Cutting a C₁₂H₁₀ hydrocarbon with one square and one hexagon into fragments: lower bounds in the Hubbard model

The molecule is C₁₂H₁₀, with the SMILES C=CC1=CC2=C(C=C2)C(=C)C1=C. Its 12 carbons, numbered in that order, have one π orbital each, and the 13 bonds are 1–2–…–8, 9–10, 11–12, 3–11, 5–8, 6–9 and 9–11. The Hamiltonian is H = −Σ tᵢⱼhᵢⱼ + U Σ nᵢ↑nᵢ↓, where hᵢⱼ = Σσ (c†ᵢσ cⱼσ + h.c.) hops along a bond. The hopping tᵢⱼ is 1.1 on 1–2, 3–4, 9–10 and 11–12, 0.9 on 2–3, 3–11, 4–5, 6–9 and 9–11, and 1 on the other bonds, with U = 6.

We bound E₀, the lowest energy of this finite lattice model with 12 π electrons, using interacting pieces of at most six atoms.

Bounds are rounded outwards (lower ones down, upper ones up, after a tiny safety margin that can shift even round values). Gaps and percentages come from the printed numbers.

From above, the best determinant found, which breaks spin symmetry with |n↑ − n↓| up to 0.93, gives −4.110 and a Lanczos vector of spin 0 over 853,776 determinants gives E₀ ≤ −5.356, with a hopping energy of −9.55. For a lower bound, put xᵢ = nᵢ − 1 and qᵢ = xᵢ²/2. Since Σxᵢ = 0, the on-site terms equal 6Σqᵢ. If H is cut into pieces, E₀ is at least the sum of their lowest eigenvalues, each taken over all electron numbers N and spins S (Anderson's bound).

Start with the bonds. Each term is shared equally among those of the 13 pieces that contain it. Like pieces share a row.

piece | how many | N, S | energy ≥
−1.1h₁₂ + 6q₁ + 3q₂ | 1 | 2, 0 | −0.89683
−0.9h₂₃ + 3q₂ + 2q₃ | 2 | 2, 0 | −0.94147
−1.1h₃₄ + 2q₃ + 3q₄ | 1 | 2, 0 | −1.28032
−0.9h₃,₁₁ + 2(q₃ + q₁₁) | 3 | 2, 0 | −1.05913
−h₅₆ + 2(q₅ + q₆) | 1 | 2, 0 | −1.23607
−h₅₈ + 2q₅ + 3q₈ | 2 | 2, 0 | −1.10850
−h₇₈ + 3(q₇ + q₈) | 1 | 2, 0 | −1.00001
−1.1h₉,₁₀ + 2q₉ + 6q₁₀ | 2 | 2, 0 | −0.97322

So E₀ ≥ −0.89683 − 2×0.94147 − 1.28032 − 3×1.05913 − 1.23607 − 2×1.10850 − 1.00001 − 2×0.97322 = −13.63700. The pieces' ground states disagree: ⟨q₉⟩ is 0.082 in {9, 10} but 0.129 in {9, 11} (the trial state has 0.072). Moving a little of a term to the piece where it contributes the higher energy raises the sum.

The next table tunes the shares, then adds a free-electron piece that spans the whole graph (its minimum is −Σ|one-electron levels|), and then lets overlapping pieces trade terms Sᵢ·Sⱼ, xᵢxⱼ and longer hops that cancel in the sum. A piece that lies inside a larger one is dropped. A linking piece is a bond that those rings miss, with its neighbours if that makes at most six.

pieces | how many | atoms in each | equal | tuned | free piece | trades | gap/hopping energy | seconds
bonds | 13 | 2 | −13.637 | −13.459 | −10.900 | −10.900 | 58% | 1.5
stars (an atom and its neighbours) | 9 | 3–4 | −7.902 | −6.368 | −6.368 | −6.323 | 10% | 3.8
connected triples | 19 | 3 | −9.098 | −7.664 | −7.636 | −7.572 | 23% | 8.6
squares and hexagons with linking pieces | 5 | 4–6 | −7.200 | −6.146 | −6.146 | −6.070 | 7.5% | 7.9
connected sets of four | 29 | 4 | −8.797 | −6.093 | −6.093 | −5.901 | 5.7% | 36
bonds with all their neighbours | 7 | 5–6 | −7.405 | −5.641 | −5.641 | −5.561 | 2.1% | 45

For the bonds with all their neighbours, the three steps remove 86%, 0% and 4% of the equal shares' gap. The connected sets of four end above the squares and hexagons with linking pieces, although the latter have up to six atoms.

Here is a whole certificate on the bonds with all their neighbours, with the shares from the column “tuned” rounded. A piece's slack is its mean in the trial state less its bound.

piece | copies | N, S | energy ≥ | slack
−1.1h₁₂ − 0.66h₂₃ − 0.2h₃₄ − 0.13h₃,₁₁ + 6q₁ + 5.87q₂ + 1.94q₃ + 0.31q₄ − 0.02q₁₁ | 1 | 4, 0 or 6, 0 | −1.041 | 0.033
−0.2h₂₃ − 0.83h₃₄ − 0.21h₃,₁₁ − 0.44h₄₅ + 0.12q₂ + 3.41q₃ + 5.38q₄ + 0.42q₅ + 0.04q₁₁ | 1 | 5, 1/2 | −0.770 | 0.110
−0.04h₂₃ − 0.07h₃₄ − 0.18h₃,₁₁ − 0.1h₉,₁₁ − 0.28h₁₁,₁₂ + 0.01q₂ + 0.73q₃ + 0.04q₄ − 0.01q₉ + 1.39q₁₁ + 1.61q₁₂ | 1 | 6, 0 | −0.305 | 0.016
0.01(q₄ + q₅) | 1 | 2, 0 or 2, 1 | −0.001 | 0.002
−0.38h₃,₁₁ − 0.54h₆₉ − 1.09h₉,₁₀ − 0.8h₉,₁₁ − 0.82h₁₁,₁₂ − 0.08q₃ + 0.08q₆ + 6.11q₉ + 5.95q₁₀ + 4.59q₁₁ + 4.39q₁₂ | 1 | 6, 0 | −1.633 | 0.046
−0.46h₄₅ − (h₅₆ + h₅₈ + h₆₇ + h₇₈) − 0.35h₆₉ + 0.26q₄ + 5.57q₅ + 5.91q₆ + 6(q₇ + q₈) − 0.14q₉ | 1 | 6, 0 | −1.887 | 0.083
−0.01(h₆₉ + h₉,₁₀) + 0.01q₆ + 0.04q₉ + 0.05q₁₀ | 1 | 3, 1/2 | −0.015 | 0.005

So E₀ ≥ −1.041 − 0.770 − 0.305 − 0.001 − 1.633 − 1.887 − 0.015 = −5.652. The slacks add up to 0.295, which is this certificate's gap up to rounding, and 37% of that lies in the piece on {2, 3, 4, 5, 11}. The best entry in the table of all the cuts gives −5.561 ≤ E₀ ≤ −5.356.